A particle in a floor plan of ten rectangles

· · A B ·
C D E F G
H I · J ·

The columns are 2, 1, 2, 4 and 1 wide, and the rows, from the top, 2, 4 and 1 high. Bound the lowest eigenvalue λ of the continuum −∇² in the lettered region, with ψ = 0 on its walls. Then bound the probabilities of some well-occupied rectangles.

Bounds, including those on probabilities, are rounded outwards (lower ones down, upper ones up). Gaps and the probabilities' ranges come from the printed bounds.

Enlarging the region lowers λ, so the enclosing 10×7 box gives λ ≥ π²(1/100 + 1/49) ≥ 0.3001. Rounding it into a disc of the same area 59 also lowers it (Faber–Krahn), so λ ≥ 2.4048²π/59 ≥ 0.3079. Along a wall-to-wall chord of length ℓ, the kinetic energy is at least π²/ℓ² per unit probability. Summed over the axis-parallel chords through a point, 1/ℓ² is 1/100 + 1/49 = 149/4900 in F; 1/100 + 1/36 = 17/450 in E; 1/49 + 1/36 = 85/1764 in B; 1/100 + 1/25 = 1/20 in C and D; 1/36 + 1/36 = 1/18 in A; 1/100 + 1/16 = 29/400 in G; and no less in H, I and J. So λ ≥ 149π²/4900 ≥ 0.3001.

The inscribed 6×6 rectangle ABEF gives λ ≤ π²/18 ≤ 0.5484. A better trial state mixes the normalized ground states of three rectangles, each extended by zero: u₁ on ABEF (6×6, level 0.5484), u₂ on CDEFG (10×4, level 0.7156) and u₃ on BFJ (4×7, level 0.8183). Where they overlap, (∫uᵢuⱼ, ∫∇uᵢ·∇uⱼ) is (0.698, 0.261) for u₁u₂; (0.781, 0.372) for u₁u₃; (0.545, 0.164) for u₂u₃. These are rounded to the safe side, and ψ = 10u₁ + 5u₂ + 2u₃ has ∫ψ² ≥ 240.94 and ∫|∇ψ|² ≤ 120.2632, so λ ≤ 0.4992.

Hersch's method gives each shared edge its own number p, and adds p∫ψ² over that edge to the energy on one side and −p∫ψ² on the other, which changes nothing in total. Each rectangle then separates into intervals with these Robin coefficients at their ends (∞ at walls), and λ is at least the lowest rectangle's level. The table gives each interval's two coefficients and its ground state, with rounded constants and coordinates measured within the rectangle, and adds up the exact levels, each rounded down.

rectangle | x ends: ground state | y ends: ground state | level ≥
A | (∞, −0.14): sin(0.685x) | (−0.56, ∞): sinh(0.304(2−y)) | 0.468 − 0.093 = 0.375
B | (0.14, ∞): sin(0.466(4−x)) | (−0.38, ∞): sin(0.414(2−y)) | 0.216 + 0.171 = 0.387
C | (∞, −0.51): sinh(0.123x) | (0.93, ∞): sin(0.636(4−y)) | −0.016 + 0.403 = 0.387
D | (0.51, −0.4): sinh(0.301x + 0.68) | (1.79, ∞): sin(0.693(4−y)) | −0.091 + 0.480 = 0.389
E | (0.4, −0.17): sin(0.202x + 0.47) | (∞, 0.56): sin(0.584y) | 0.040 + 0.340 = 0.380
F | (0.17, 1.07): sin(0.403(4−x) + 0.36) | (1.07, 0.38): sin(0.463y + 0.41) | 0.162 + 0.214 = 0.376
G | (−1.07, ∞): sinh(0.461(1−x)) | (∞, ∞): sin(πy/4) | −0.213 + 0.616 = 0.403
H | (∞, −0.37): sin(0.430x) | (∞, −0.93): sin(0.455y) | 0.185 + 0.207 = 0.392
I | (0.37, ∞): sin(1.78(1−x)) | (∞, −1.79): sinh(1.67y) | 3.154 − 2.778 = 0.376
J | (∞, ∞): sin(πx/4) | (∞, −1.07): sinh(0.461y) | 0.616 − 0.213 = 0.403

Hence λ ≥ 0.375, set by A. Subdividing tightens this. Each row below uses the optimal p on its grid for the lower bound, and Rayleigh–Ritz with piecewise biquadratic functions for the upper one. Graded parts grow as 1:3:5:… from both ends.

parts per side | numbers p | functions | lower | upper | gap/upper | time
1 | 11 | 23 | 0.379 | 0.416 | 8.9% | 7 ms
2 equal | 62 | 125 | 0.388 | 0.411 | 5.6% | 10 ms
4 equal | 284 | 569 | 0.396 | 0.409 | 3.2% | 30 ms
8 equal | 1208 | 2417 | 0.4017 | 0.4073 | 1.4% | 0.1 s
8 graded | 1208 | 2417 | 0.4042 | 0.4068 | 0.64% | 0.1 s
16 graded | 4976 | 9953 | 0.40588 | 0.40661 | 0.18% | 0.7 s

The certificate's 0.375 closes 68% of the gap between Faber–Krahn's 0.3079 and the upper bound 0.40661.

Add a potential ±v where the ground state has probability P. As a trial state it gives λ(±v) ≤ λ ± vP, so with λ ≤ 0.40661, Hersch's lower bounds on λ(+v) and λ(−v) confine P.

place | v | λ(+v) ≥ | λ(−v) ≥ | proved range of P | best trial state
F | 0.05 | 0.43546 | 0.37385 | 57.7% to 65.6% | 61.7%
E | 0.1 | 0.42479 | 0.38246 | 18.1% to 24.2% | 21.0%
B | 0.1 | 0.41397 | 0.39570 | 7.3% to 11.0% | 9.1%